Lowest level of a quantum-well structure with 200 meV barriers

In this cross-section the outer rectangles reach to infinity. The inner columns are 8, 4 and 3 nm wide, and the inner rows, from the top, 6 and 3 nm high.

  1   [2]   3    4    5
  6   [7]  [8]  [9]  10
 11  [12]  13  [14]  15
 16  [17]  18   19   20

Brackets mark the well material, with V = 0 and effective mass m = 0.1. Elsewhere V = 200 meV and m = 0.1. Bound the lowest level E of −∇·c∇ + V in the plane, where c = (38.1/m) meV·nm², and its binding energy below the continuum of the quantum wells. Where is the coarse lower bound's slack?

Bounds, including those on the binding energy, are rounded outwards (lower ones down, upper ones up). Gaps and binding energies come from the printed bounds.

In meV and nm, c = 381.0 throughout. Motion along any one column or row costs at least that line's one-dimensional lowest level ε.

line | well widths | ε ≥
column 1, 6, 11, 16 | no well | 200
column 2, 7, 12, 17 | unbounded | 0
column 3, 8, 13, 18 | 6 nm | 47.6
column 4, 9, 14, 19 | 9 nm | 26.8
column 5, 10, 15, 20 | no well | 200
row 1, 2, 3, 4, 5 | 8 nm | 32
row 6, 7, 8, 9, 10 | 15 nm | 11.8
row 11, 12, 13, 14, 15 | 8 nm and 3 nm | 31.9
row 16, 17, 18, 19, 20 | 8 nm | 32

The outermost lines put the continuum's edge between 32.0016 and 32.0017. With ε as the potential along the other axis, and c throughout, the adiabatic bound is E ≥ 23.8 by columns and 25.9 by rows. Hard walls around an 8 nm strip give E ≤ 381.0×π²/64 ≤ 58.8, too high to show binding.

Hersch's method gives each shared border its own number p, and adds p∫ψ² over that border to the energy on one side and −p∫ψ² on the other, which changes nothing in total. Each rectangle then separates into intervals with these Robin coefficients at their ends (c∂ψ/∂n + pψ = 0), and E is at least the lowest rectangle's level. The table gives each interval's two coefficients and its ground state, with rounded constants and coordinates measured within the rectangle, and adds up the exact levels, each rounded down.

rectangle | x ends: ground state | y ends: ground state | level ≥
1 | (open, −254): exp(0.667x) | (−18, open): exp(−0.0472y) | 200 − 169.4 − 0.9 = 29.7
2 | (254, 218): sin(0.285x + 0.40) | (−28, open): exp(−0.0735y) | 30.8 − 2.1 = 28.7
3 | (−218, 94): cosh(0.577(4−x) + 0.46) | (−130, open): exp(−0.341y) | 200 − 126.8 − 44.4 = 28.8
4 | (−94, 194): sinh(0.174(3−x) + 0.36) | (−246, open): exp(−0.646y) | 200 − 11.6 − 158.9 = 29.5
5 | (−194, open): exp(−0.509x) | (−164, open): exp(−0.430y) | 200 − 98.8 − 70.6 = 30.6
6 | (open, −258): exp(0.677x) | (4, 18): cos(0.0951y − 0.11) | 200 − 174.8 + 3.4 = 28.6
7 | (258, 62): sin(0.232x + 0.33) | (26, 28): cos(0.148y − 0.43) | 20.4 + 8.3 = 28.7
8 | (−62, 100): sinh(0.125(4−x) + 0.52) | (166, 130): cos(0.302y − 0.96) | −6.0 + 34.7 = 28.7
9 | (−100, 274): sinh(0.159(3−x) + 0.22) | (126, 246): sin(0.319(6−y) + 0.46) | −9.6 + 38.8 = 29.2
10 | (−274, open): exp(−0.719x) | (66, 164): sin(0.266(6−y) + 0.55) | 200 − 197.1 + 26.9 = 29.8
11 | (open, −260): exp(0.682x) | (30, −4): cos(0.143y − 0.50) | 200 − 177.5 + 7.8 = 30.3
12 | (260, 172): sin(0.276x + 0.38) | (34, −26): sin(0.0298y + 0.32) | 29.0 + 0.3 = 29.3
13 | (−172, −26): cosh(0.478(4−x) − 0.14) | (42, −166): cosh(0.469y + 0.24) | 200 − 87.3 − 83.9 = 28.8
14 | (26, 260): sin(0.402(3−x) + 0.53) | (238, −126): sinh(0.291y + 0.51) | 61.6 − 32.4 = 29.2
15 | (−260, open): exp(−0.682x) | (208, −66): sin(0.147y + 0.26) | 200 − 177.5 + 8.2 = 30.7
16 | (open, −252): exp(0.661x) | (open, −30): exp(0.0787y) | 200 − 166.7 − 2.4 = 30.9
17 | (252, 250): sin(0.289x + 0.41) | (open, −34): exp(0.0892y) | 31.8 − 3.1 = 28.7
18 | (−250, 102): cosh(0.659(4−x) + 0.43) | (open, −42): exp(0.110y) | 200 − 165.5 − 4.7 = 29.8
19 | (−102, 146): sinh(0.240(3−x) + 0.74) | (open, −238): exp(0.625y) | 200 − 22.0 − 148.7 = 29.3
20 | (−146, open): exp(−0.383x) | (open, −208): exp(0.546y) | 200 − 56.0 − 113.6 = 30.4

Hence E ≥ 28.6, set by rectangle 6. Subdividing tightens this. Each row below uses the optimal p on its grid for the lower bound, and Rayleigh–Ritz with piecewise biquadratic functions for the upper one. Those end in exponential tails.

parts per inner side | per open side | numbers p | lower | upper | gap/binding | time
1 | 1 | 31 | 28.90 | 30.34 | 59% | 6 ms
2 | 2 | 142 | 29.34 | 29.69 | 14% | 20 ms
4 | 4 | 604 | 29.511 | 29.588 | 3.2% | 60 ms
8 | 8 | 2488 | 29.560 | 29.580 | 0.83% | 0.3 s
16 | 17 | 10676 | 29.5742 | 29.5791 | 0.20% | 1.8 s

It binds by 2.4225 to 2.4275 meV (the table divides by the first), where the adiabatic bound allows 6.2 and the certificate 3.5.

With undivided rectangles, the best p makes all 20 levels equal, and their Lagrange multipliers act as probabilities. On the best trial state the 20 inequalities have a total slack of 29.5791 − 28.90 ≈ 0.68. The shares, uncertified, are:

rectangle | multiplier | trial probability | slack
7 | 30.5% | 31.3% | 23.5%
2 | 31.1% | 28.7% | 16.3%
17 | 15.3% | 18.1% | 2.2%
12 | 10.6% | 10.9% | 7.7%
8 | 7.6% | 6.1% | 10.5%
3 | 1.0% | 1.1% | 30.3%
9 | 1.0% | 0.7% | 0.7%
13 | 0.6% | 0.7% | 5.8%
1 | 0.7% | 0.6% | 0.2%
18 | 0.4% | 0.5% | 0.9%
4 | <0.1% | <0.1% | 0.8%
the other nine together | 1.2% | 1.3% | 1.1%